Density-matrix conditions for the dication of 6-phenylfulvene in the Hubbard model

The neutral parent is C₁₂H₁₀, with the SMILES C1=CC(=Cc2ccccc2)C=C1. Its 12 carbons, numbered in that order, have one π orbital each, and the 13 bonds are 1–2–…–10, 11–12, 1–12, 3–11 and 5–10. The Hamiltonian is H = −Σ tᵢⱼhᵢⱼ + U Σ nᵢ↑nᵢ↓, where hᵢⱼ = Σσ (c†ᵢσ cⱼσ + h.c.) hops along a bond. The hopping tᵢⱼ is 1.1 on 1–2, 3–4 and 11–12, 0.9 on 1–12, 2–3, 3–11 and 4–5, and 1 on the other bonds, with U = 4.

We bound E₀, the lowest energy of this finite lattice model with 10 π electrons and any spin, by minimizing ⟨H⟩ under conditions that every two-electron density matrix obeys. The dual solutions are verified in interval arithmetic.

Bounds are rounded outwards (lower ones down, upper ones up). Gaps, gains and their percentages come from the printed numbers.

The Hückel levels are −2.216, −1.984, −1.319, −1, −0.780, −0.738, 0.290, 1, 1.148, 1.638, 1.800 and 2.161, so 10 free electrons close a shell below a gap of 0.042. The best determinant found, which breaks spin symmetry with |n↑ − n↓| up to 0.76, gives E₀ ≤ −7.459 and a Lanczos vector of spin 1 over 627,264 determinants gives E₀ ≤ −9.128, a correlation energy of 1.669.

Averaged over spin rotations and the four permutations of the atoms that preserve H, the one- and two-electron density matrices have 1974 distinct entries, which fix ⟨H⟩ and are tied by ⟨Σnᵢ⟩ = 10 and ⟨c†c(Σnᵢ − 10)⟩ = 0. Condition D asks for ⟨A†A⟩ ≥ 0 for every combination A of products cc, which gives blocks of 78 singlet and 66 triplet pairs. Alone, it lets all 45 electron pairs take the ground state of two electrons with the one-body terms divided by 9. That energy is at least −0.4691 for a singlet and −0.4667 for a triplet, so E₀ ≥ 45×(−0.4691) = −21.1095. This puts 7.59 electrons in one orbital.

Q does the same for c†c†, and G for c†c less a constant, with 144 charge and 144 spin operators. T1 and T2 ask for ⟨A†A + AA†⟩ ≥ 0 with A made of ccc or of c†cc, in which three-electron terms cancel. Here their terms lie on at most two atoms or on one of the 16 connected triples. Symmetry splits the blocks further.

conditions | largest block | seconds | E₀ ≥ | gap/correlation energy
DQ | 42 | 3.8 | −12.286 | 189%
DG | 72 | 10 | −10.179 | 63%
DQG | 72 | 12 | −9.951 | 49%
DQG + T1 | 81 | 14 | −9.787 | 39%
DQG + T2 terms within a bond | 72 | 13 | −9.939 | 49%
DQG + T2 terms on any two atoms | 200 | 18 | −9.760 | 38%
DQG + T1 + T2 | 251 | 28 | −9.545 | 25%

The optima found violate the missing conditions by these lowest eigenvalues, for A with a unit vector of coefficients over distinct products of spin orbitals.

optimum | Q (singlet, triplet) | G (charge, spin) | T1 (spin ½, 3/2) | T2 (spin ½, 3/2)
D | −3.9, −3.9 | −16, −30 | −2.5, −1.4 | −11, −9.9
DQ | imposed | −0.41, −0.43 | −0.081, −0.018 | −0.44, −0.41
DG | −0.25, −0.0067 | imposed | −0.085, ≥ 0 | −0.090, −0.026
DQG | imposed | imposed | −0.027, ≥ 0 | −0.038, −0.026
DQG + T1 | imposed | imposed | imposed | −0.030, −0.025

A most violated T2 operator at the DQG optimum has 10%, 63% and 27% of its weight on one, two and three atoms. Of the 0.406 that T1 and T2 gain together, T1 alone brings 40% and T2 within bonds 3%. Taking one block out of DQG lowers its unrounded bound by 0.716 for D's singlets, 0.489 for G's spin block, 0.227 for Q's singlets, 0.113 for G's charge block and 0.061 for D's triplets, and by under 0.001 for Q's triplets. Some of the uncertified optimal moments compare with the symmetry-averaged trial state's as follows.

moment | DQ | DQG | all five | trial state
⟨n₁⟩ | 0.828 | 0.837 | 0.836 | 0.801
⟨n₂⟩ | 0.828 | 0.832 | 0.824 | 0.780
⟨n₃⟩ | 0.834 | 0.830 | 0.831 | 0.831
⟨n₄⟩ | 0.796 | 0.806 | 0.805 | 0.813
⟨n₅⟩ | 0.836 | 0.829 | 0.824 | 0.809
⟨n₁↑n₁↓⟩ | 0.013 | 0.044 | 0.057 | 0.060
⟨n₂↑n₂↓⟩ | 0.010 | 0.037 | 0.047 | 0.045
⟨n₃↑n₃↓⟩ | 0.016 | 0.054 | 0.069 | 0.077
⟨n₄↑n₄↓⟩ | 0.014 | 0.041 | 0.055 | 0.062
⟨n₅↑n₅↓⟩ | 0.018 | 0.058 | 0.071 | 0.074
⟨h₁₂⟩ | 1.163 | 1.038 | 1.051 | 1.025
⟨h₁,₁₂⟩ | 0.878 | 0.861 | 0.865 | 0.951
⟨h₂₃⟩ | 0.715 | 0.744 | 0.749 | 0.714
⟨h₃₄⟩ | 1.181 | 1.058 | 1.104 | 1.100
⟨h₄₅⟩ | 0.945 | 0.889 | 0.911 | 0.921
⟨S₁·S₂⟩ | −0.624 | −0.258 | −0.254 | −0.179
⟨S₁·S₁₂⟩ | −0.319 | −0.182 | −0.171 | −0.167
⟨S₂·S₃⟩ | −0.206 | −0.111 | −0.109 | −0.069
⟨S₃·S₄⟩ | −0.592 | −0.253 | −0.261 | −0.264
natural occupation 4 | 1.590 | 1.415 | 1.470 | 1.765
natural occupation 5 | 1.149 | 1.102 | 1.087 | 0.991
natural occupation 6 | 1.000 | 1.050 | 1.039 | 0.984
natural occupation 7 | 0.092 | 0.232 | 0.182 | 0.187

As U varies, the first three rungs give these lower bounds.

U | best determinant | trial spin | E₀ ≤ | DQ | DG | DQG | last gap/correlation energy
−4 | −25.466 | 0 | −26.889 | −181.168 | −27.397 | −27.354 | 33%
1 | −12.580 | 1 | −12.738 | −13.376 | −12.842 | −12.807 | 44%
2 | −10.621 | 1 | −11.243 | −12.827 | −11.623 | −11.505 | 42%
4 | −7.459 | 1 | −9.128 | −12.286 | −10.179 | −9.951 | 49%
8 | −5.146 | 1 | −7.058 | −11.847 | −9.063 | −8.674 | 85%
16 | −4.258 | 1 | −5.676 | −11.551 | −8.458 | −7.918 | 158%